The hyperfine ground state of an organic triplet with 12 nuclei

A spin 1, S₁, has H = Σ A S₁·I (model values, MHz) with 2 × ¹H (I = 1/2, A = 30), 2 × ¹³C (I = 1/2, A = 10), 2 × ¹H (I = 1/2, A = 8), 2 × ¹H (I = 1/2, A = 4), 2 × ¹⁴N (I = 1, A = 1) and 2 × ¹⁴N (I = 1, A = −2). Bound the lowest energy E₀.

Bounds are rounded outwards (lower ones down, upper ones up), term by term in the sums for δ. Errors come from the printed bounds.

E₀ is at least the sum of the minima of H's parts, and for spins a ≤ b a dot product lies between −a(b+1) and ab. Nucleus by nucleus, E₀ ≥ −2×30×(1/2)×(1 + 1) − 2×10×(1/2)×(1 + 1) − 2×8×(1/2)×(1 + 1) − 2×4×(1/2)×(1 + 1) − 2×1×1×(1 + 1) − 2×2×1×1 = −112.

Call the groups' total spins S₂ to S₇. A star of bonds has no sign problem, so by Perron–Frobenius the ground state has each at its largest size, K = 2×1/2 = 1 for S₂, 2×1/2 = 1 for S₃, 2×1/2 = 1 for S₄, 2×1/2 = 1 for S₅, 2×1 = 2 for S₆ and 2×1 = 2 for S₇. Lieb–Mattis gives its total spin, S = |1 + 1 + 1 + 1 + 2 − 2 − 1| = 3. The collinear state gives E₀ ≤ −1×(30×1 + 10×1 + 8×1 + 4×1 + 1×2 + 2×2) = −58, and group by group E₀ ≥ −30×1×(1 + 1) − 10×1×(1 + 1) − 8×1×(1 + 1) − 4×1×(1 + 1) − 1×1×(2 + 1) − 2×1×2 = −111.

Slice the couplings into nested layers, each with one coupling to a sum of spins S(…):
  20 S₁·S₂ ≥ −20×1×(1 + 1) = −40
  2 S₁·S(2,3) ≥ −2×1×(2 + 1) = −6
  4 S₁·S(2,3,4) ≥ −4×1×(3 + 1) = −16
  3 S₁·S(2,3,4,5) ≥ −3×1×(4 + 1) = −15
  S₁·S(2…6) ≥ −1×1×(6 + 1) = −7
  −2 S₁·S₇ ≥ −2×1×2 = −4
So E₀ ≥ −88.

The negative couplings give at least −4, and the positive ones can be treated better. Split S₁ into 2 spins 1/2, and minimize each alone. For spin 1/2 and A > 0 the ground state has every group up and the central spin down, mixed with single flip-flops. Its energy is −ΣAK/2 − δ, where the secular equation reads δ = Σ A²K/(2ΣAK + 2δ − A). Here 2ΣAK = 108 and A²K = 30²×1 = 900, 10²×1 = 100, 8²×1 = 64, 4²×1 = 16, 1²×2 = 2. The right side falls with δ, so upper and lower bounds alternate, starting from half the largest A:
  δ ≤ 15 gives δ ≥ 900/108 + 100/128 + 64/130 + 16/134 + 2/137 ≥ 8.333 + 0.781 + 0.492 + 0.119 + 0.014 = 9.739
  δ ≥ 9.739 gives δ ≤ 900/97.478 + 100/117.478 + 64/119.478 + 16/123.478 + 2/126.478 ≤ 9.24 + 0.86 + 0.54 + 0.13 + 0.02 = 10.79
  δ ≤ 10.79 gives δ ≥ 900/99.58 + 100/119.58 + 64/121.58 + 16/125.58 + 2/128.58 ≥ 9.037 + 0.836 + 0.526 + 0.127 + 0.015 = 10.541
  δ ≥ 10.541 gives δ ≤ 900/99.082 + 100/119.082 + 64/121.082 + 16/125.082 + 2/128.082 ≤ 9.084 + 0.84 + 0.529 + 0.128 + 0.016 = 10.597
So E₀ ≥ −4 − 2×(108/4 + 10.597) = −79.194.

From above, couple spins of sizes a and b to c (a ⊗ b → c), step by step. In a coupled state Sᵢ acts as gᵢS(X) (projection theorem), with g = 1 at first. Joining X to Y adds the energy G times the product S(X)·S(Y), where G = Σ A gᵢgⱼ over the bonds between them:
  Align S(2,3,4) to 3: g = 1/3.
  Align S(5,6) to 3: g = 1/3 for spin 1 and 2/3 for spin 2.
  S₁ with S(2,3,4), 1 ⊗ 3 → 2: product (6 − 2 − 12)/2 = −4, G = 30×(1/3) + 10×(1/3) + 8×(1/3) = 16, energy −64; g scales by (2 − 4)/6 = −1/3 and 4/3.
  S(1,2,3,4) with S(5,6), 2 ⊗ 3 → 5: product (30 − 6 − 12)/2 = 6, G = 4×(−1/3)×(1/3) + 1×(−1/3)×(2/3) = −2/3, energy −4; g scales by (6 + 6)/30 = 2/5 and 3/5.
  S(1…6) with S₇, 5 ⊗ 2 → 3: product (12 − 30 − 6)/2 = −12, G = −2×(−2/15) = 4/15, energy −3.2.
So E₀ ≤ −64 − 4 − 3.2 = −71.2, with S = 3.

Diagonalizing 500 states certifies −76.839 ≤ E₀ ≤ −76.838 MHz. Measured from the upper end, and relative to the 18.838 that it gains below the collinear state, the errors are 187% for nuclei, 181% for groups, 59% for layers, 13% for δ and 30% for the coupled state. At total Sᶻ = 3, ⟨Sᶻ⟩ ≈ −0.557 for S₁, 0.607 for S₂, 0.799 for S₃, 0.817 for S₄, 0.863 for S₅, 1.912 for S₆ and −1.441 for S₇.